Landau levels with both Rashba and Dresselhaus coupling

An electron in the continuum plane has H = ½π² + 0.4(σ_xπ_y − σ_yπ_x) + 0.8(σ_xπ_x − σ_yπ_y) + σ_z, with π = p + (−y, x) for a field B = 2, Pauli matrices σ and ħ = m = e = 1. With n the Landau index, the parity (−1)ⁿσ_z is conserved. Enclose E, the lowest Landau level of parity +1.

Bounds, including intermediate ones, are rounded outwards (lower ones down, upper ones up). Relative gaps come from the printed numbers.

The state (n, σ_z) has energy 2(n + ½) + σ_z. The Rashba term joins (n, ↑) to (n + 1, ↓), with the squared element 2·2·0.4²(n + 1) = 0.64(n + 1). The Dresselhaus term joins (n, ↓) to (n + 1, ↑), with 2.56(n + 1). The sector is a chain with energies aᵢ and bonds bᵢ from i to i + 1:
i | n, spin | aᵢ | bᵢ²
0 | 0, ↑ | 2 | 0.64
1 | 1, ↓ | 2 | 5.12
2 | 2, ↑ | 6 | 1.92
3 | 3, ↓ | 6 | 10.24
4 | 4, ↑ | 10 | 3.2
5 | 5, ↓ | 10 | 15.36
6 | 6, ↑ | 14 | 4.48
7 | 7, ↓ | 14 | 20.48
8 | 8, ↑ | 18 | 5.76
9 | 9, ↓ | 18 | 25.6

Completing the square on the lowering operator leaves 1 + 1 − 0.32 = 1.68 for ↑ and 1 − 1 − 1.28 = −1.28 for ↓, so H ≥ −1.28.

Cutting the chain gives upper bounds. For lower bounds, Cauchy–Schwarz trades each bond b of the tail for shifts −w and −b²/w of its two sites. If the tail then stays above ε, there are at most as many levels below ε as negative pivots dᵢ = aᵢ − ε − bᵢ²/dᵢ₊₁.

Keep 4 sites, with w alternating between 1.3 and 0.4 from b₃ on. Site 4 becomes 10 − 0.4 − 10.24/1.3 ≥ 1.723, and site 5 becomes 10 − 1.3 − 3.2/0.4 ≥ 0.700. Every two sites these rise by 0.062 and 0.80. At ε = 0.538:
  d₃ = 5.462 − 1.3 ≈ 4.162
  d₂ = 5.462 − 1.92/4.162 ≈ 5.00068
  d₁ = 1.462 − 5.12/5.00068 ≈ 0.43814
  d₀ = 1.462 − 0.64/0.43814 ≈ 0.0013
With no negative pivots, E ≥ 0.538. The plain cut at ε = 0.553 has
  d₃ = 5.447
  d₂ = 5.447 − 1.92/5.447 ≈ 5.094512
  d₁ = 1.447 − 5.12/5.094512 ≈ 0.441997
  d₀ = 1.447 − 0.64/0.441997 ≈ −0.00097
With one negative pivot, E ≤ 0.553.

Keep 8 sites, with w alternating between 1.3 and 0.36 from b₇ on. Site 8 becomes 18 − 0.36 − 20.48/1.3 ≥ 1.88615384, and site 9 becomes 18 − 1.3 − 5.76/0.36 ≥ 0.70000000. Every two sites these rise by 0.062 and 0.44. At ε = 0.54069362:
  d₇ = 13.45930638 − 1.3 ≈ 12.2
  d₆ = 13.45930638 − 4.48/12.2 ≈ 13.09
  d₅ = 9.45930638 − 15.36/13.09 ≈ 8.286
  d₄ = 9.45930638 − 3.2/8.286 ≈ 9.07311
  d₃ = 5.45930638 − 10.24/9.07311 ≈ 4.330697
  d₂ = 5.45930638 − 1.92/4.330697 ≈ 5.0159597
  d₁ = 1.45930638 − 5.12/5.0159597 ≈ 0.43856453
  d₀ = 1.45930638 − 0.64/0.43856453 ≈ 0.000000038
With no negative pivots, E ≥ 0.54069362. The plain cut at ε = 0.54069388 has
  d₇ = 13.45930612
  d₆ = 13.45930612 − 4.48/13.4593 ≈ 13.126451
  d₅ = 9.45930612 − 15.36/13.126451 ≈ 8.2891498
  d₄ = 9.45930612 − 3.2/8.2891498 ≈ 9.07325929
  d₃ = 5.45930612 − 10.24/9.07325929 ≈ 4.330714985
  d₂ = 5.45930612 − 1.92/4.330714985 ≈ 5.0159613128
  d₁ = 1.45930612 − 5.12/5.0159613128 ≈ 0.43856459495
  d₀ = 1.45930612 − 0.64/0.43856459495 ≈ −0.0000000059
With one negative pivot, E ≤ 0.54069388.

In exact arithmetic, with gaps relative to the cyclotron energy 2:
sites | first w | lower | upper | relative gap | seconds
1 | 1.7 | 0.2 | 2.1 | 0.95 | 0.02
2 | 1.3 | 0.31 | 1.21 | 0.45 | 0.03
3 | 0.48 | 0.535 | 0.597 | 0.031 | 0.04
4 | 1.3 | 0.538 | 0.553 | 0.0075 | 0.04
5 | 0.4 | 0.54067 | 0.54132 | 3.3e-4 | 0.04
6 | 1.3 | 0.540683 | 0.540775 | 4.6e-5 | 0.04
8 | 1.3 | 0.54069362 | 0.54069388 | 1.3e-7 | 0.04
10 | 1.3 | 0.54069364926 | 0.54069364966 | 2.0e-10 | 0.03

The eigenstate's weights on sites 0 to 7 are about 0.1968, 0.6546, 0.1332, 0.0136, 0.0017, 7.9e-5, 7.1e-6 and 2.1e-7 (uncertified). They give ⟨σ_z⟩ ≈ −0.337.

The first three levels of each parity:
parity | level | lower | upper
+1 | 1 | 0.54069 | 0.54070
+1 | 2 | 2.30460 | 2.30461
+1 | 3 | 3.80377 | 3.80378
−1 | 1 | −0.60189 | −0.60188
−1 | 2 | 2.13324 | 2.13325
−1 | 3 | 4.73603 | 4.73604
The ground level has parity −1, and the first gap lies between 1.14257 and 1.14259, against 2 without spin–orbit coupling.